Consistent marginals for the XXZ chain

Each site n ∈ ℤ has a spin ½, with Pauli matrices Xₙ, Yₙ, Zₙ, and

H = Σₙ [XₙXₙ₊₁ + YₙYₙ₊₁ − 0.75 ZₙZₙ₊₁].

Bound the ground-state energy per site, e, by requiring a cluster's density matrix to look translation invariant.

Gaps and percentages come from the printed, rounded numbers.

On sites 1…4, sharing each term equally among its copies gives

K = (1/3) (X₁X₂ + X₂X₃ + X₃X₄ + Y₁Y₂ + Y₂Y₃ + Y₃Y₄) − (1/4) (Z₁Z₂ + Z₂Z₃ + Z₃Z₄),

whose translates add up to H. The sectors of K begin at −1.096051 for even parity of the number of steps down from all spins up and −1.005 for odd. The lowest is a root of 576λ³ − 432λ² − 1316λ − 165. So e ≥ −1.09606 (bounds are verified and rounded outwards). Averaged over translations, the true state has the same reduced density matrix (marginal) on sites 1, 2, 3 and on 2, 3, 4, and minimizing ⟨K⟩ under that condition raises the bound to −1.08809. To see what matters, each row below requires one more operator to have the same mean on all its copies in the cluster. Each was picked for its gain and simplicity, from up to 13 tried at that step.

operator | copies' means in the previous optimal density matrix | e ≥ | part of the full gain so far
XₙXₙ₊₁ | −0.76, −0.61, −0.76 | −1.08809 | 100%

The multipliers of these conditions add terms that cancel between translates. Rounded, they give the certificate

K′ = 0.25 X₁X₂ + 0.5 X₂X₃ + 0.25 X₃X₄ + 0.25 Y₁Y₂ + 0.5 Y₂Y₃ + 0.25 Y₃Y₄ − 0.1875 Z₁Z₂ − 0.375 Z₂Z₃ − 0.1875 Z₃Z₄.

The sectors of K′ begin at (3 − √137)/8 ≈ −1.08809 for even parity and −1.015 for odd. So e ≥ −1.08809.

On sites 1…5, equal shares give −1.06471, and equal marginals on 1…4 and on 2…5 give −1.05958.

operator | copies' means in the previous optimal density matrix | e ≥ | part of the full gain so far
ZₙZₙ₊₁ | −0.39, −0.22, −0.22, −0.39 | −1.05987 | 94%
ZₙZₙ₊₂ | −0.161, −0.139, −0.161 | −1.05959 | 99.8%

Rounded, the multipliers of these conditions give

K″ = 0.25 X₁X₂ + 0.25 X₂X₃ + 0.25 X₃X₄ + 0.25 X₄X₅ + 0.25 Y₁Y₂ + 0.25 Y₂Y₃ + 0.25 Y₃Y₄ + 0.25 Y₄Y₅ − 0.21 Z₁Z₂ − 0.165 Z₂Z₃ − 0.165 Z₃Z₄ − 0.21 Z₄Z₅ − 0.01 Z₁Z₃ + 0.02 Z₂Z₄ − 0.01 Z₃Z₅.

The sectors of K″ begin at −1.05970 for even parity and −1.05970 for odd. So e ≥ −1.05970. The last row's −1.05959 uses the multipliers before rounding, and the full −1.05958 uses all the conditions, in separate certificates.

Matrix-product states of bond dimension χ give e ≤ −1.031 (χ = 2), −1.034 (χ = 4) and −1.035 (χ = 8 to 32). The best product state found has −1.0000, so the correlation energy is about 0.0350. The table's three lower bounds impose no condition, equal means for the terms of H, and equal marginals. The gap from the third to −1.035 is given relative to the correlation energy.

cluster | states | no condition | terms of H | marginals | gap | time
1, 2 | 4 | −1.25 | −1.25 | −1.25 | 614% | 0.4 s
1, 2, 3 | 8 | −1.08809 | −1.08809 | −1.08809 | 152% | 0.02 s
1…4 | 16 | −1.09606 | −1.08809 | −1.08809 | 152% | 0.03 s
1…5 | 32 | −1.06471 | −1.0596 | −1.05958 | 70% | 0.04 s
1…6 | 64 | −1.069 | −1.05958 | −1.05958 | 70% | 0.07 s
1…7 | 128 | −1.056 | −1.050 | −1.050 | 43% | 0.5 s

Hence −1.050 ≤ e ≤ −1.035. The lower bound comes from the marginals on sites 1…7, by a separate certificate that is not printed. On sites 1…7, operators outside H add nothing to the digits of −1.050.

uncertified mean | optimum on 4 spins | on 7 | trial state
XₙXₙ₊₁ | −0.683 | −0.616 | −0.640
YₙYₙ₊₁ | −0.683 | −0.616 | −0.551
ZₙZₙ₊₁ | −0.372 | −0.244 | −0.208

The optimum has entropy under 0.01 bits on sites 1…4 but 1.00 on 1, 2, 3, a drop that no translation-invariant state can have. On 1…7 the drop is 0.36 bits.

With coefficient g on O = ZₙZₙ₊₁, equal marginals within sites 1…6 and freshly optimized trial states with χ ≤ 16 give:

g | e ≥ | e ≤ | product state | gap | ⟨O⟩ at the optimum | in the trial state
−0.375 | −1.181 | −1.136 | −1.000 | 33% | −0.368 | −0.322
−0.75 | −1.05958 | −1.035 | −1.0000 | 70% | −0.275 | −0.208
−1.125 | −1.125001 | −1.124999 | −1.125000 | too little correlation energy | 1.000 | 1.000
−1.5 | −1.500001 | −1.499999 | −1.500000 | too little correlation energy | 1.000 | 1.000
−2.25 | −2.250001 | −2.249999 | −2.250000 | too little correlation energy | 1.000 | 1.000